Bazley's bounds for two electrons on a sphere

Two electrons on the surface of a sphere in ℝ³ have H = −½(∇₁² + ∇₂²) + V, with V = 20/r along the chord r, for unit radius. For a radius of 20 bohr the energy is E/400 hartree. E is the second level of symmetry ¹Fᵉ, whose states are functions of r times (ζ₁z₂ − ζ₂z₁)(ζ₁² − ζ₂²), with ζ = x + iy.

Bounds are rounded outwards (lower ones down, upper ones up). Gaps and other percentages come from the printed numbers.

Write the state as f(r) times the free state with orbital momenta 1 and 3. On f, H = 7 + K + V, and means ⟨…⟩ have the weight r⁵(4 − r²)² on [0, 2]. Here Krᵏ = ¼k(k + 10) rᵏ − k(k + 4) rᵏ⁻², so Kr² = −12 + 6r² and Kr⁴ = −32r² + 14r⁴. ⟨Krᵏ⟩ = 0 and ⟨r⟩ = 320/231 give ⟨r⁻¹⟩ = 16/21, ⟨r²⟩ = 2, ⟨r³⟩ = 1280/429, ⟨r⁴⟩ = 32/7, ⟨r⁵⟩ = 1024/143, ⟨r⁶⟩ = 80/7, ⟨r⁷⟩ = 4096/221, ⟨r⁸⟩ = 640/21 and ⟨r⁹⟩ = 16384/323.

K has eigenfunctions f₀ = 1, f₁ = 1 − (1/2)r² and f₂ = 1 − (7/6)r² + (7/24)r⁴, at 0, 6 and 14, and ⟨f₁²⟩ = ⟨1 − r² + (1/4)r⁴⟩ = 1 − 2 + 8/7 = 1/7 and ⟨f₂²⟩ = ⟨1 − (7/3)r² + (35/18)r⁴ − (49/72)r⁶ + (49/576)r⁸⟩ = 1 − 14/3 + 80/9 − 70/9 + 70/27 = 1/27. If P projects on the first n, Schwarz's inequality gives Bazley's V ≥ P(PV⁻¹P)⁻¹P. K plus this smaller operator is an n × n matrix with all other levels untouched, so its levels are lower bounds. V⁻¹ = r/20 needs
⟨f₀|r|f₀⟩ = ⟨r⟩ = 320/231
⟨f₀|r|f₁⟩ = ⟨r − (1/2)r³⟩ = 320/231 − 640/429 = −320/3003
⟨f₁|r|f₁⟩ = ⟨r − r³ + (1/4)r⁵⟩ = 320/231 − 1280/429 + 256/143 = 192/1001
⟨f₀|r|f₂⟩ = ⟨r − (7/6)r³ + (7/24)r⁵⟩ = 320/231 − 4480/1287 + 896/429 = −64/9009
⟨f₁|r|f₂⟩ = ⟨r − (5/3)r³ + (7/8)r⁵ − (7/48)r⁷⟩ = 320/231 − 6400/1287 + 896/143 − 1792/663 = −3776/153153
⟨f₂|r|f₂⟩ = ⟨r − (7/3)r³ + (35/18)r⁵ − (49/72)r⁷ + (49/576)r⁹⟩ = 320/231 − 8960/1287 + 17920/1287 − 25088/1989 + 12544/2907 = 142400/2909907.
Normalized, V⁻¹ ≈ [[0.06926, −0.01410, −0.001846], [−0.01410, 0.06713, −0.01695], [−0.001846, −0.01695, 0.06606]], which is inverted before rounding.
For n = 2, inverting and adding K gives [[15.082, 3.167], [3.167, 21.561]], with second eigenvalue 18.3215 + √(3.2395² + 3.167²) ≈ 22.852. Merging all its eigenvalues, 13.791 and 22.852, with the untouched 14, 24, … leaves E − 7 ≥ 14.000.
For n = 3, inverting and adding K gives [[15.1903, 3.5251, 1.3287], [3.5251, 22.7453, 4.3942], [1.3287, 4.3942, 30.3012]], with second eigenvalue 21.705 < 24, so E − 7 ≥ 21.704.

From above, ⟨1/r − (1/2)r⟩ = 16/21 − 160/231 = 16/231 and ⟨1/r − r + (1/4)r³⟩ = 16/21 − 320/231 + 320/429 = 368/3003 give the Ritz matrix [[15.238, 3.665], [3.665, 23.156]], with second eigenvalue 19.197 + √(3.959² + 3.665²) ≈ 24.592. Here are the bounds on E − 7, with gaps relative to V's shift of this level, about 15.7.
n | lower | upper | gap
2 | 14.000 | 24.593 | 67%
3 | 21.704 | 21.718 | 0.089%
4 | 21.70630 | 21.70652 | 0.0014%
8 | 21.706373 | 21.706414 | 0.00026%
16 | 21.7063985 | 21.7064006 | 1.3×10⁻⁵%
32 | 21.706400109 | 21.706400187 | 5.0×10⁻⁷%
The last step divides the gap by (1.3×10⁻⁵)/(5.0×10⁻⁷) ≈ 26 ≈ 2^4.7, and 90% of the rest is the lower bound's, measured from the middle of the final enclosure. Even functions miss the cusp f′(0)/f(0) = 4. Inner projections and Rayleigh–Ritz on 8 powers of r, odd ones included (30 ms), give 21.70640017906 ≤ E − 7 ≤ 21.70640017907. Altogether 28.70640017906 ≤ E ≤ 28.70640017907.